Stark shift of N-nitrosodimethylamine at 60 kV/cm

Treat N-nitrosodimethylamine (SMILES CN(C)N=O) as a rigid rotor with principal axes a, b and c, ignoring nuclear spin. Its calculated dipole (B3LYP/def2-SVPD) is 4 D along the a axis and 1.27 D along the b axis. With no angular momentum about the field, a state is a function of the field's direction n = (x, y, z) in the frame (a, b, c). In GHz, with its rounded rotational constants, a coupling of 0.5034 per D·kV/cm and L = −i n×∇ on the unit sphere,

H = 8.96 L_x² + 4.54 L_y² + 3.14 L_z² − 121x − 38y.

Bound its lowest eigenvalue E, and how well 60 kV/cm orients the dipole. All claims are about this model, not about experiment.

Bounds, including derived ones and any figure marked "at least", are rounded outwards (lower ones down, upper ones up), and the field term's minimum is rounded down. Gaps and percentages come from the printed bounds.

The field term alone gives E ≥ −126.827. To use the kinetic energy, take Barta's bound E ≥ min Hψ/ψ with ψ = exp(k·n). The linear part of this local energy is (7.68k_x − 121)x + (12.1k_y − 38)y, when k_z = 0, and the rest is −8.96(n×k)_x² − 4.54(n×k)_y² − 3.14(n×k)_z². Cancelling the linear part, with k ≈ (15.8, 3.14, 0), proves E ≥ −1216, worse than before. The better choice k = (3.3, 0.9, 0) has

Hψ/ψ ≈ −95.656x − 27.11y − 2.543x² + 18.652xy − 34.195y² − 56.698z².

Add 56.7(x² + y² + z² − 1), which is zero, and complete the squares:

54.16(x + 0.1722y − 0.8831)² + 20.9(y − 0.2545)² + 0.0018z² − 100.293.

Done in exact fractions, this gives E ≥ −100.30.

From above, k = (3.8, 1.05, 0) has |⟨n⟩| = coth 2|k| − 1/(2|k|) = 0.873174, with |k| = 3.94240, and energy (0.873174/3.94240)(3.84·3.8² + 6.05·1.05² − 121·3.8 − 38·1.05). Hence E ≤ −96.91.

For a convergent ladder, keep the spherical harmonics up to J, and within the rest replace the field term by its minimum, about −126.827. That lowers H and leaves only shell J + 1 coupled; higher shells lie above 3.14(J + 2)(J + 3) − 126.827. At J = 0 the coupled levels solve E = −121²/[3(−119.1 − E)] − 38²/[3(−114.7 − E)], the rest of shell 1 lies at −113.3, and the bound is the least of all these.

J | lower | Ritz (upper) | gap/|E| | time
0 | −154 | 0 | 159% | 4 ms
1 | −142 | −69 | 75% | 4 ms
2 | −123 | −89 | 35% | 5 ms
3 | −103.6 | −95.4 | 8.5% | 6 ms
4 | −97.49 | −96.81 | 0.70% | 6 ms
5 | −97.063 | −97.020 | 0.044% | 8 ms
6 | −97.0415 | −97.0393 | 0.0023% | 9 ms
7 | −97.040604 | −97.040528 | 7.8×10⁻⁵% | 10 ms
8 | −97.040578 | −97.040575 | 3.1×10⁻⁶% | 20 ms

So the exponentials miss E by 3.4% from below and 0.13% from above, and the ladder passes them at J = 4 and J = 5. Second-order perturbation theory, −(121²/7.68 + 38²/12.1)/3 = −675, is too low by at least 570. Harmonic libration about the field, with quanta 28.22 and 35.39, gives half their sum less 126.827, or −95.02, too high by at least 2.0. Taken alone, the dipole along a gives [−92.528, −92.527] and the dipole along b gives [−19.907, −19.906]; their sum is too low by at least 15.

E is concave in the field, and its slope against the relative field is −√(121² + 38²)⟨cos⟩, for the angle between dipole and field. At 59.4 and 60.6 kV/cm it is at least −95.93203 and −98.14994, against at most −97.04057 midway. So (−95.93203 + 97.04057)/0.01 ≤ √(121² + 38²)⟨cos⟩ ≤ (−97.04057 + 98.14994)/0.01, and for N-nitrosodimethylamine ⟨cos⟩ lies in [0.87405, 0.87472]. The last Ritz state has ⟨n⟩ = (0.843, 0.234, 0), uncertified, for a dipole along (0.954, 0.3, 0). The next eigenvalue of this H, 7.68 above E without a field, lies in [−64.17343, −64.17337] by the last row's matrices, which is 32.8671 to 32.8673 above it.

Gaps and ratios use the printed bounds unless stated. Intermediate decimals and uncertified values are each rounded from full precision. The comparisons with E use the table's best bounds, which are tighter than the worked exponentials'.